H in a harmonic well: finding a lower bound with a short, complete proof

An electron moves at distance r from a charge 1 fixed at the origin, and at distance ρ from the z axis. A harmonic trap centred on the origin has frequency 6 along z and 0 across. E is the ground-state energy. In atomic units
  H = −∇²/2 + V, with V = 18z² − 1/r.
A large variational calculation gives E ≈ 1.96585 (computed), and the continuum starts at 3. The task is to prove a lower bound without a basis set, and to find an upper bound.

The configurations are 0 ≤ ρ ≤ r, and V = −1/r + 18r² − 18ρ². The lowest state is unique and has no nodes, so it is a function of r and ρ. With Δ = ∇²,
  |∇r|² = 1, |∇ρ|² = 1, ∇r·∇ρ = ρ/r, Δr = 2/r, Δρ = 1/ρ.

The local energy of φ = exp(−S) is
  W = Hφ/φ = V + ΔS/2 − |∇S|²/2.
For any state ψ of this form, integration by parts gives ⟨ψ|H − W|ψ⟩ = ∫|∇ψ − ψ∇φ/φ|²/2 ≥ 0, so E ≥ inf W (Barta's inequality). Here S must be finite inside the region. It may have cusps, but no kink across a surface, which would add a delta function to W. To be checked by hand, the proof must be short, so allow at most 15 terms in the numerator of W minus a constant, as one fraction in r and ρ. Limits are for ε → 0⁺. Proved bounds are rounded outwards, the window comes from the printed bounds, and its percentage is rounded up.

A beam search adds simple terms to S one at a time, within that limit, with constants sized from the variational calculation. At each step it keeps up to three forms of S, judged by their gap to the computed E and the length of the numerator, and in all it tries about 55. The steps below retrace the winning form, and show in hindsight that all but the last fall short of the final bound. Each new term is compared with others that are picked afterwards, from those that do clearly worse, or from the best few of those that are too long for the search.

Start with S = αr, for which
  W = (α − 1)/r − α²/2 + 18r² − 18ρ².
A search over simple configurations finds one that bounds inf W from above.
  At r = 1/ε, ρ = 1/ε (far away, perpendicular to the axis), W tends to W₁ = −α²/2.
So inf W ≤ W₁ = −α²/2. Whatever the coefficients, that is at most 0.

Some candidates for a term βf, with all the coefficients optimized (computed):
  f | terms in the numerator | best β | inf W
  ρ³/r | 9 | no gain (meaning under about 1% of what is left to gain)
  ρ⁴/(0.5 + r)³ | 32 | −2.9 | 0.00
  ln(1 + ρ²) | 10 | no gain
  r² − ρ² | 6 | 2.0 | 1.35
The winning form has f = r² − ρ², for which Δf = 2, so that S = αr + β(r² − ρ²) and
  W = (α − 1)/r + β + 18r² − 2(β² + 9)ρ² − (α + 2βr)²/2 + 2βρ²(α + 2βr)/r.
A search over simple configurations finds a few that bound inf W from above.
  At r = 0.4, ρ = 0.2 (at 30° to the axis), W is W₁ = −α²/2 − 3αβ/5 − 6β²/25 + 5α/2 + β − 17/50.
  At r = 1/ε, ρ = 1/ε (far away, perpendicular to the axis), W tends to W₂ = β − α²/2.
So inf W ≤ 2W₁/3 + W₂/3 = −α²/2 − 2αβ/5 − 4β²/25 + 5α/3 + β − 17/75 = 2717/1800 − (15α + 6β − 25)²/450 − (12β − 25)²/1800. Whatever the coefficients, that is at most 1.51.

Some candidates for a term γf, with all the coefficients optimized (computed):
  f | terms in the numerator | best γ | inf W
  ln(0.5 + r²) | 14 | 0.16 | 1.47
  r²/(0.5 + r) | 14 | 0.19 | 1.38
  ρ²/(1 + r)² | 22 | 0.81 | 1.69
  ρ² | 6 | no gain
  ρ³/r | 13 | no gain
  ln(2 + r) | 10 | 0.43 | 1.38
  ρ²/r | 10 | 0.21 | 1.75
  ρ²/(1 + ρ²) | 22 | 0.41 | 1.74
The winning form has f = ρ²/r, for which Δf = 4/r − 4ρ²/r³, so that S = αr + β(r² − ρ²) + γρ²/r and
  W = (α + 2γ − 1)/r − 2γρ²/r³ + β + 18r² − 18ρ² − (α − γρ²/r² + 2βr)²/2 − (2γρ/r − 2βρ)²/2 − ρ(2γρ/r − 2βρ)(α − γρ²/r² + 2βr)/r.
A search over simple configurations finds a few that bound inf W from above.
  At r = ε, ρ = ε (at the origin, perpendicular to the axis), εW tends to C₁ = α − 1, which must not be negative.
  At r = 1/ε, ρ = 1/ε (far away, perpendicular to the axis), W tends to W₁ = −α²/2 − αγ − γ²/2 + β.
  At r = 0.6, ρ = 0.2 (at 19° to the axis), W is W₂ = −α²/2 − 16αβ/15 − αγ/9 − 16β²/25 + 16βγ/135 − 11γ²/54 + 5α/3 + β + 80γ/27 + 307/75.
  At r = 0.4, ρ = 0 (along the axis), W is W₃ = −α²/2 − 4αβ/5 − 8β²/25 + 5α/2 + β + 5γ + 19/50.
So inf W ≤ 11W₁/15 + 7W₂/30 + W₃/30 + 13C₁/10 = −α²/2 − 62αβ/225 − 41αγ/54 − 4β²/25 + 56βγ/2025 − 671γ²/1620 + 319α/180 + β + 139γ/162 − 299/900, which is concave. Whatever the coefficients, that is at most 1.777.

Some candidates for a term δf, with all the coefficients optimized (computed):
  f | terms in the numerator | best δ | inf W
  ρ | 13 | 0.21 | 1.796
  (r² − ρ²)²/r² | 14 | −0.060 | 1.810
  ρ³/r² | 17 | −0.080 | 1.812
  (r² − ρ²)/(0.5 + r²) | 34 | −0.31 | 1.797
The winning form has f = (r² − ρ²)²/r², for which Δf = −2 + 16ρ²/r² − 14ρ⁴/r⁴, so that S = αr + β(r² − ρ²) + γρ²/r + δ(r² − ρ²)²/r².
The optimum has α ≈ 1.00, β ≈ 2.59, γ ≈ 0.244 and δ ≈ −0.0599. To leave room to round the coefficients, aim for E ≥ 1.8. No short proof of that is found, so settle for E ≥ 1.778. The best bound proved along the way is E ≥ 1.8, with S = r + 129(r² − ρ²)/50 + 6ρ²/(25r) − 3(r² − ρ²)²/(50r²), but its proof is not short enough to check by hand.

Round the coefficients to fractions one at a time, optimizing the rest again. Repeat with larger denominators, and keep the shortest proof found. With S = r + 51(r² − ρ²)/20 + 11ρ²/(50r) − (r² − ρ²)²/(20r²),
  ∂S/∂r = (r² − ρ²)²/(10r³) − (r² − ρ²)/(5r) + 1 − 11ρ²/(50r²) + 51r/10
  ∂S/∂ρ = ρ(r² − ρ²)/(5r²) + 11ρ/(25r) − 51ρ/10
  ΔS = 72/(25r) − 22ρ²/(25r³) + 26/5 − 4ρ²/(5r²) + 7ρ⁴/(10r⁴)
Multiply W − 1.778 by D = 5000r⁶, which is positive, one part at a time:
  D(V − 1.778) = −5000r⁵ − 8890r⁶ + 90000r⁸ − 90000r⁶ρ²
  DΔS/2 = 7200r⁵ − 2200r³ρ² + 13000r⁶ − 2000r⁴ρ² + 1750r²ρ⁴
  D|∇S|²/2 = (50r³ − 11rρ² + 250r⁴ + 5ρ⁴)² − 2ρ²(50r³ − 11rρ² + 250r⁴ + 5ρ⁴)(−22r + 245r² + 10ρ²) + r²ρ²(−22r + 245r² + 10ρ²)²
    = 2500r⁶ + 1584r⁴ρ² − 363r²ρ⁴ + 25000r⁷ − 29780r⁵ρ² + 4450r³ρ⁴ + 330rρ⁶ + 62500r⁸ − 62475r⁶ρ² + 2400r⁴ρ⁴ − 2350r²ρ⁶ − 75ρ⁸
  N = D(W − 1.778) = 2200r⁵ − 2200r³ρ² + 1610r⁶ − 3584r⁴ρ² + 2113r²ρ⁴ − 25000r⁷ + 29780r⁵ρ² − 4450r³ρ⁴ − 330rρ⁶ + 27500r⁸ − 27525r⁶ρ² − 2400r⁴ρ⁴ + 2350r²ρ⁶ + 75ρ⁸
Put ρ = rv, with r ≥ 0 and 0 ≤ v ≤ 1. Then
  N = r⁵N₁
  N₁ = 2200 + 1610r − 25000r² − 2200v² + 27500r³ − 3584rv² + 29780r²v² − 27525r³v² + 2113rv⁴ − 4450r²v⁴ − 2400r³v⁴ − 330r²v⁶ + 2350r³v⁶ + 75r³v⁸
    = 2(1 − v²)(125r + 43v² + 25rv²)(5 − 9r)² + 2(1 − v²)²(120 + 142r + 5v² + 10rv²)(3 − 5r)² + v²(1 − v²)(675r³ + 50v⁶ + 144r²v⁶) + v²(1 − v²)²(2150r³ + 100v⁴ + 75r³v² + 472r²v⁴) + 2(1 − v²)³(20 + 2r + 10r² + 75r³ + 92r²v² + 25v⁴ + 164r²v⁴) + 15rv⁴ + 124rv⁶
In the final forms, every term is a product of squares and of factors that are nonnegative in the allowed ranges, so W ≥ 1.778 everywhere, and E ≥ 1.778.

For an upper bound, try ψ = P exp(−S), with S = αr and P a polynomial. With the parameters optimized (computed), a constant polynomial gives 3.411. Add up to three more terms, one at a time, for as long as each closes at least 5% of the gap to the computed E and leaves the working short.
For the first of them, eight candidates are tried. The best, and a few of those that do clearly worse, would give:
  rρ²: 2.810
  ρ²: 2.535
  r² − ρ²: 2.841
  ρ⁴: 3.108
  r⁴: 3.298
Keep ρ².
The other seven are tried for the next term, and are listed in the same way:
  r³: 2.402
  rρ²: 2.461
  r² − ρ²: 2.535
  r²: 2.535
Keep r³.
The other six are tried for the next term, and are listed in the same way:
  ρ⁴: 2.402
  rρ²: 2.367
  r: 2.287
Keep r.

Take S = 7r/2 and P = 1 + 6ρ² − 2r³ + 2r. By the variational principle E ≤ ⟨WP² + |∇P|²/2⟩/⟨P²⟩, where ⟨X⟩ is the mean of X with weight exp(−2S). Here
  W = V + ΔS/2 − |∇S|²/2 = 5/(2r) − 49/8 + 18r² − 18ρ²
  P² = 1 + 4r + 4r² + 12ρ² − 4r³ + 24rρ² − 8r⁴ + 36ρ⁴ − 24r³ρ² + 4r⁶
  |∇P|²/2 = 2 + 24ρ²/r − 12r² + 72ρ² − 72rρ² + 18r⁴
Averaged over directions, ρ² → 2r²/3, ρ⁴ → 8r⁴/15 and ρ⁶ → 16r⁶/35. The radial integral has the weight r², with r from 0 to ∞. Every integrand is then a polynomial times an exponential, and ∫rⁿ exp(−kr) = n!/kⁿ⁺¹.
With the exact means, ⟨P²⟩ ≈ 7.7179 and ⟨WP² + |∇P|²/2⟩ ≈ 17.778, which proves E ≤ 2.304.

Together, 1.778 ≤ E ≤ 2.304, a window of 0.526. The continuum starts at 3, so the state is bound, and the window is at most 76% of its binding energy.